Randomly cut springs in a harmonic zincblende lattice: the zero-point energy

Atoms of mass 1 (A) and 2 (B) on the infinite zincblende lattice (the diamond net, with A and B sites alternating) have one displacement x each. An A site (1/2 of all) has 4 neighbours, and a B site has 4 neighbours. A bond costs ½K(x_i − x_j)², with K = 1. Independently, with probability 1/2, each bond is removed.
Bound the quantum ground-state energy per atom, e, with ħ = 1.

Bounds and ranges, including those in percent, are rounded outwards (lower ends down, upper ends up). Gaps and other percentages come from the printed bounds.

Let ξ = 1 or 0 be the factor on a bond's stiffness, so that ξ_k = ⟨ξᵏ⟩ = 1/2 for every k ≥ 1. With D the force-constant matrix in mass-weighted coordinates, e = ½ tr √D per atom. This is 0.821910 to 0.821956 if every ξ = 1, and 0 if every ξ = 0. It is jointly concave in the ξ's and, as a trace norm, jointly convex in their square roots. By Jensen's inequality, the uniform crystal with ξ = 1/2 gives e ≤ 0.582, and that with ξ = 1/4 = ⟨√ξ⟩² gives e ≥ 0.410. The latter is also the energy of two pure domains, up to rounding.

At most μ₀ = 1 mode per atom can have ω > 0. The moments μ_k = tr Dᵏ per atom are sums over closed walks on the springs. Staying on one has the weight K(1/m_i + 1/m_j), and stepping to another at the same atom ±K/m. Using one bond j times brings a factor ξ_j:
μ₁ = 3ξ₁ = 3/2
μ₂ = (9/2)ξ₂ + (15/2)ξ₁² = 33/8
μ₃ = (27/4)ξ₃ + (135/4)ξ₁ξ₂ + (27/2)ξ₁³ = 27/2
μ₄ = (81/8)ξ₄ + (135/2)ξ₁ξ₃ + (321/8)ξ₂² + (249/2)ξ₁²ξ₂ + (51/4)ξ₁⁴ = 3093/64

Now 2e sums ω over the modes, and μ_k sums ω²ᵏ. By Hölder's inequality, e ≤ ½√(μ₀μ₁) ≤ 0.6124 and e ≥ ½√(μ₁³/μ₂) ≥ 0.4522. Polynomials that are nonnegative for ω ≥ 0 and have no odd power beyond ω, summed over the modes, do better:
(ω − 1)²(ω − 2)²(ω² + 6ω + 11) = ω⁶ − 12ω⁴ + 75ω² − 108ω + 44 ≥ 0, so 216e ≤ 44μ₀ + 75μ₁ − 12μ₂ + μ₃, or e ≤ 0.5579.
ω(ω − 1)²(ω − 2)²(11ω³ + 66ω² + 139ω + 108) = 11ω⁸ − 114ω⁶ + 411ω⁴ − 740ω² + 432ω ≥ 0, so 864e ≥ 740μ₁ − 411μ₂ + 114μ₃ − 11μ₄, or e ≥ 0.4884.

Such polynomials with n double roots need the moments up to μ_2n, and the best roots are Gauss nodes. The moments are exact, from an expansion in the fluctuations of ξ with the listed number of terms.
n | μ_2n/μ_(2n−1) | terms | e ≥ | e ≤ | gap/upper bound | seconds from n − 1 to n
2 | 3.58 | 230 | 0.494 | 0.551 | 10% | 0.003
3 | 3.96 | 1846 | 0.5084 | 0.5381 | 5.5% | 0.007
4 | 4.20 | 14180 | 0.5141 | 0.5328 | 3.5% | 0.04
5 | 4.36 | 107372 | 0.5170 | 0.5299 | 2.4% | 0.4
6 | 4.48 | 804608 | 0.5184 | 0.5282 | 1.9% | 4
In all, 0.5184 ≤ e ≤ 0.5282.

The random mixture lies 26.1% to 28.6% above two pure domains. At other probabilities, with n = 5:
probability | μ₁ | μ₂ | e ≥ | e ≤ | excess over domains
0.1 | 2.7 | 10.125 | 0.77152 | 0.77301 | 4.2% to 4.6%
0.25 | 2.25 | 7.59375 | 0.6889 | 0.6924 | 11.7% to 12.4%
0.75 | 0.75 | 1.59375 | 0.28539 | 0.28692 | 38.8% to 39.7%
0.9 | 0.3 | 0.525 | 0.119397 | 0.119482 | 45.2% to 45.4%